A quantum dot of 23 unit cubes in four layers

Layer 1:
· · · · ·
· · · · ·
· · A · ·
· · B · ·

Layer 2:
· C · · ·
D E F G ·
H I J K ·
L M N · ·

Layer 3:
· · · O P
· Q R S T
· · U V ·
· · · · ·

Layer 4:
· · · · ·
· W · · ·
· · · · ·
· · · · ·

Layers are stacked along z, with x to the right and y up the page. Bound the lowest eigenvalue λ of the continuum −∇² in the union of A to W, with ψ = 0 on its surface. Which shared faces matter most to the lower bound?

Bounds are rounded outwards (lower ones down, upper ones up). Gaps and losses come from the printed bounds.

Enlarging the dot lowers λ, so the enclosing 5×4×4 box gives λ ≥ π²(1/25 + 1/16 + 1/16) ≥ 1.628. The ball of the same volume 23, with a radius just under 1.7642, lies lower too (Faber–Krahn), so λ ≥ π²/1.7642² ≥ 3.171. Along a wall-to-wall chord of length ℓ, the kinetic energy is at least π²/ℓ² per unit probability. Summed over the axis-parallel chords through a point, 1/ℓ² is 1/16 + 1/16 + 1/9 = 17/72 in E; 1/16 + 1/9 + 1/9 = 41/144 in J; 1/16 + 1/9 + 1/4 = 61/144 in F and S; 1/9 + 1/9 + 1/4 = 17/36 in N; 1/16 + 1/4 + 1/4 = 9/16 in G, K and R; 1/9 + 1/4 + 1/4 = 11/18 in U and V; and no less in A, B, C, D, H, I, L, M, O, P, Q, T and W. So λ ≥ 17π²/72 ≥ 2.330.

A plane section, which costs at least its own lowest level (certified separately), can replace two of the chords. Each cube then pays for its section and for the chord normal to it.

normal | sections and their lower bounds | a cheapest cube | λ ≥
x | ABFJNRU 3.68; GKOSV 4.69; CEIMQW 7.94; DHL 10.96; PT 12.33 | F: 3.68 + π²/16 | 4.29
y | DEFGQRSTW 3.35; AHIJKUV 4.30; BLMN 9.35; OP 12.33; C 19.73 | E: 3.35 + π²/16 | 3.96
z | CDEFGHIJKLMN 1.86; OPQRSTUV 3.60; AB 12.33; W 19.73 | E: 1.86 + π²/9 | 2.95

The inscribed 2×2×2 box FGJKRSUV gives λ ≤ 3π²/4 ≤ 7.403. A better trial state mixes the normalized ground states of four boxes, each extended by zero: u₁ on FGJKRSUV (2×2×2, level 7.403), u₂ on DEFHIJLMN (3×3×1, level 12.07), u₃ on EFGQRS (3×1×2, level 13.44) and u₄ on ABJN (1×2×2, level 14.81). Where they overlap, (∫uᵢuⱼ, ∫∇uᵢ·∇uⱼ) is (0.0907, 0.00696) for u₁u₂; (0.486, 2.94) for u₁u₃; (0.0608, −0.150) for u₁u₄; (0.130, 0.481) for u₂u₃; (0.174, 0.812) for u₂u₄. These are rounded to the safe side, and ψ = 10u₁ + 2u₂ + u₃ + u₄ has ∫ψ² ≥ 121.78 and ∫|∇ψ|² ≤ 878.0804, so λ ≤ 7.211.

Hersch's method gives each shared face its own number p, and adds p∫ψ² over that face to the energy on one side and −p∫ψ² on the other, which changes nothing in total. Each cube then separates into intervals with these Robin coefficients at their ends (∞ at walls), and λ is at least the lowest cube's level. The table gives each interval's two coefficients and its ground state, with rounded constants and coordinates measured within the cube, and adds up the exact levels, each rounded down.

cube | x ends: ground state | y | z | level ≥
A | (∞, ∞): sin(πx) | (1.3, ∞): sin(2.12(1−y)) | (∞, −2.9): sinh(2.88z) | 9.86 + 4.49 − 8.31 = 6.04
B | (∞, ∞): sin(πx) | (∞, −1.3): sinh(0.978y) | (∞, −1.8): sinh(1.68z) | 9.86 − 0.96 − 2.82 = 6.08
C | (∞, ∞): sin(πx) | (−3.7, ∞): sinh(3.70(1−y)) | (∞, ∞): sin(πz) | 9.86 − 13.66 + 9.86 = 6.06
D | (∞, −2.8): sinh(2.78x) | (0.8, ∞): sin(1.96(1−y)) | (∞, ∞): sin(πz) | −7.72 + 3.83 + 9.86 = 5.97
E | (2.8, −1): sinh(0.797x + 0.29) | (0.4, 3.7): sin(1.46(1−y) + 0.38) | (∞, 1.3): sin(2.12z) | −0.64 + 2.13 + 4.49 = 5.98
F | (1, 0.3): cos(1.04x − 0.76) | (−0.2, ∞): sin(1.43(1−y)) | (∞, 0.2): sin(1.69z) | 1.08 + 2.05 + 2.85 = 5.98
G | (−0.3, ∞): sin(1.35(1−x)) | (−0.1, ∞): sin(1.50(1−y)) | (∞, −0.3): sin(1.35z) | 1.82 + 2.26 + 1.82 = 5.90
H | (∞, −1.9): sinh(1.80x) | (0.9, −0.8): sinh(0.775y + 1.3) | (∞, ∞): sin(πz) | −3.24 − 0.61 + 9.86 = 6.01
I | (1.9, −2): cosh(2.00x + 1.8) | (0.9, −0.4): sin(0.346y + 0.37) | (∞, ∞): sin(πz) | −4.01 + 0.11 + 9.86 = 5.96
J | (2, 0.8): cos(1.45x − 0.94) | (2.1, 0.2): sin(1.21y + 0.52) | (2.9, 0.8): sin(1.55z + 0.49) | 2.09 + 1.46 + 2.41 = 5.96
K | (−0.8, ∞): sin(0.759(1−x)) | (∞, 0.1): sin(1.63y) | (∞, 0.1): sin(1.63z) | 0.57 + 2.66 + 2.66 = 5.89
L | (∞, −2.1): sinh(2.03x) | (∞, −0.9): sin(0.542y) | (∞, ∞): sin(πz) | −4.12 + 0.29 + 9.86 = 6.03
M | (2.1, −2): sinh(2.00x + 1.8) | (∞, −0.9): sin(0.542y) | (∞, ∞): sin(πz) | −4.00 + 0.29 + 9.86 = 6.15
N | (2, ∞): sin(2.29(1−x)) | (∞, −2.1): sinh(2.03y) | (1.8, ∞): sin(2.25(1−z)) | 5.23 − 4.12 + 5.04 = 6.15
O | (∞, 1.6): sin(2.20x) | (−2.9, ∞): sinh(2.88(1−y)) | (∞, ∞): sin(πz) | 4.83 − 8.31 + 9.86 = 6.38
P | (−1.6, ∞): sinh(1.43(1−x)) | (−1.5, ∞): sinh(1.29(1−y)) | (∞, ∞): sin(πz) | −2.04 − 1.66 + 9.86 = 6.16
Q | (∞, −1.7): sinh(1.55x) | (∞, ∞): sin(πy) | (−1.3, 3.7): sinh(1.18(1−z) + 0.33) | −2.42 + 9.86 − 1.39 = 6.05
R | (1.7, 0): cos(1.03(1−x)) | (0.2, ∞): sin(1.69(1−y)) | (−0.2, ∞): sin(1.43(1−z)) | 1.05 + 2.85 + 2.05 = 5.95
S | (0, 2.9): cos(1.18x) | (0.1, 2.9): sin(1.25(1−y) + 0.41) | (0.3, ∞): sin(1.74(1−z)) | 1.40 + 1.55 + 3.03 = 5.98
T | (−2.9, ∞): sinh(2.88(1−x)) | (∞, 1.5): sin(2.17y) | (∞, ∞): sin(πz) | −8.31 + 4.72 + 9.86 = 6.27
U | (∞, 0.5): sin(1.84x) | (∞, −0.2): sin(1.43y) | (−0.8, ∞): sin(0.759(1−z)) | 3.37 + 2.05 + 0.57 = 5.99
V | (−0.5, ∞): sin(1.17(1−x)) | (∞, −0.1): sin(1.50y) | (−0.1, ∞): sin(1.50(1−z)) | 1.35 + 2.26 + 2.26 = 5.87
W | (∞, ∞): sin(πx) | (∞, ∞): sin(πy) | (−3.7, ∞): sinh(3.70(1−z)) | 9.86 + 9.86 − 13.66 = 6.06

Hence λ ≥ 5.87, set by V, which beats the planes' 4.29. Subdividing tightens this. Each row below uses the optimal p on its grid for the lower bound, and Rayleigh–Ritz with piecewise triquadratic functions for the upper one. Graded parts grow as 1:3:5 from both ends.

parts per side | numbers p | functions | lower | upper | gap/upper | time
1 | 34 | 71 | 5.97 | 6.73 | 11% | 10 ms
2 equal | 412 | 967 | 6.20 | 6.61 | 6.2% | 70 ms
4 equal | 3856 | 9647 | 6.37 | 6.57 | 3.0% | 0.8 s
4 graded | 3856 | 9647 | 6.42 | 6.56 | 2.1% | 0.7 s
6 graded | 13644 | 34871 | 6.479 | 6.545 | 1.0% | 11 s

The undivided cubes give 5.978 with optimal p. Here one face at a time is held at p = 0, a plain Neumann cut, and the others are re-optimized.

face | size of its best p | λ ≥ | loss
A–J | 2.91 | 5.484 | 0.494
I–J | 2.00 | 5.600 | 0.378
J–N | 2.15 | 5.639 | 0.339
O–S | 2.97 | 5.808 | 0.170
J–K | 0.83 | 5.815 | 0.163
S–T | 2.96 | 5.819 | 0.159
J–U | 0.72 | 5.835 | 0.143
Q–R | 1.67 | 5.870 | 0.108
E–F | 1.04 | 5.892 | 0.086
C–E | 3.71 | 5.903 | 0.075
E–Q | 1.36 | 5.912 | 0.066
M–N | 2.00 | 5.928 | 0.050
B–N | 1.83 | 5.935 | 0.043
D–E | 2.81 | 5.950 | 0.028

No other face costs more than the last row. The largest p, 3.71 at C–E (tied with one other), isn't the most needed: its two cubes hold 2.0% of the best trial state, and those of A–J hold 20%.